Two strictly correlated electrons in a dot of 15 squares

In the continuous plane, the density ρ is constant on unit squares, listed with their lowest corners: A (1,0) 0.05, B (2,0) 0.05, C (3,0) 0.05, D (0,1) 0.1, E (1,1) 0.1, F (2,1) 0.1, G (3,1) 0.05, H (0,2) 0.15, J (1,2) 0.2, K (2,2) 0.15, L (3,2) 0.1, M (1,3) 0.45, P (2,3) 0.2, Q (3,3) 0.1, R (2,4) 0.15. Pairs at distance d repel with w = 1/d. V is the least mean repulsion of any plan, a joint distribution of the 2 positions with density ρ.

Bounds on V are rounded outwards (lower ones down, upper ones up). Gaps come from the printed numbers.

With ∫rρ = (4, 5.4) and ∫r²ρ ≈ 26.733, the mean d² of a pair is at most about 2(26.733 − 45.16/2) = 8.306, which would need a fixed centre of mass. As w is falling and convex in d², V ≥ 0.346.

A plan on cell centres becomes a continuous one, with the same distances, when all particles slide together across their cells. This one gives V ≤ 0.423:
probability | cells | d² | repulsion, rounded
0.05 | AM | 9 | 0.333
0.05 | BM | 10 | 0.316
0.05 | CM | 13 | 0.277
0.1 | DP | 8 | 0.354
0.05 | EM | 4 | 0.500
0.05 | EP | 5 | 0.447
0.1 | FM | 5 | 0.447
0.05 | GM | 8 | 0.354
0.1 | HK | 4 | 0.500
0.05 | HP | 5 | 0.447
0.1 | JQ | 5 | 0.447
0.1 | JR | 5 | 0.447
0.05 | KR | 4 | 0.500
0.1 | LM | 5 | 0.447

For a lower bound, take any plan and round each coordinate up or down at random, independently and without bias, to a mesh of spacing h. That adds a variance of h²/6 on average, so if w″ ≤ κ the repulsion rises by at most κh²/6 for each pair and axis, or κh²/3 in all. Lowering 1/d to (3c² − d²)/(2c³) for d < c makes κ = 2/c³. Whatever the plan, each cell's weight goes equally to its corners, giving node occupations m. So for any potential u on the nodes, the rounded plan costs at least the mesh bound, Σmu + min(repulsion − Σu), minimized over all their configurations. For h = 1 and c = 2.6, with an optimal u rounded:
y = 0, x = 1, 2, 3, 4: m = 0.0125, 0.025, 0.025, 0.0125; u = 0.042, 0.059, 0.042, 0
y = 1, x = 0, 1, 2, 3, 4: m = 0.025, 0.0625, 0.075, 0.0625, 0.025; u = 0.078, 0.127, 0.144, 0.118, 0.042
y = 2, x = 0, 1, 2, 3, 4: m = 0.0625, 0.1375, 0.1375, 0.1, 0.0375; u = 0.117, 0.235, 0.274, 0.194, 0.081
y = 3, x = 0, 1, 2, 3, 4: m = 0.0375, 0.2, 0.25, 0.1375, 0.05; u = 0.134, 0.263, 0.302, 0.227, 0.098
y = 4, x = 1, 2, 3, 4: m = 0.1125, 0.2, 0.1125, 0.025; u = 0.187, 0.217, 0.146, 0.07
y = 5, x = 2, 3: m = 0.0375, 0.0375; u = 0.087, 0.07
Rounded down, Σmu is 0.3896 and the minimum is −0.0279, with particles at (2, 2) and (2, 4).

Finer meshes, with upper bounds from sliding plans across cells of side h (the best of which stands for V in gap/V), give
h | nodes | c | mesh bound | κh²/3, rounded up | V ≥ | V ≤ | gap/V | time
1 | 25 | 2.6 | 0.361 | 0.038 | 0.323 | 0.423 | 26% | 0.01 s
1/2 | 79 | 2.5 | 0.377 | 0.011 | 0.366 | 0.398 | 8.2% | 0.02 s
1/3 | 163 | 2.4 | 0.3820 | 0.0054 | 0.3766 | 0.3923 | 4.0% | 0.04 s
1/4 | 277 | 2.3 | 0.3850 | 0.0035 | 0.3815 | 0.3908 | 2.4% | 0.1 s
1/6 | 595 | 2.3 | 0.3855 | 0.0016 | 0.3839 | 0.3898 | 1.5% | 0.4 s
1/8 | 1033 | 2.2 | 0.38734 | 0.00098 | 0.38636 | 0.38933 | 0.76% | 2 s

Averages over the finest plan (uncertified):
one electron in | its partner's position | distance
A, around (1.5, 0.5) | (1.9, 3.3) | 2.9
B, around (2.5, 0.5) | (1.8, 3.4) | 3.0
C, around (3.5, 0.5) | (1.7, 3.1) | 3.2
D, around (0.5, 1.5) | (2.4, 3.3) | 2.6
E, around (1.5, 1.5) | (2.1, 3.9) | 2.5
F, around (2.5, 1.5) | (1.5, 3.8) | 2.5
G, around (3.5, 1.5) | (1.4, 3.3) | 2.8
H, around (0.5, 2.5) | (2.9, 3.1) | 2.5
J, around (1.5, 2.5) | (3.1, 3.7) | 2.6
K, around (2.5, 2.5) | (0.9, 3.3) | 2.4
L, around (3.5, 2.5) | (1.1, 3.2) | 2.5
M, around (1.5, 3.5) | (2.7, 1.5) | 2.6
P, around (2.5, 3.5) | (0.7, 1.7) | 2.6
Q, around (3.5, 3.5) | (1.2, 2.7) | 2.5
R, around (2.5, 4.5) | (1.7, 2.2) | 2.5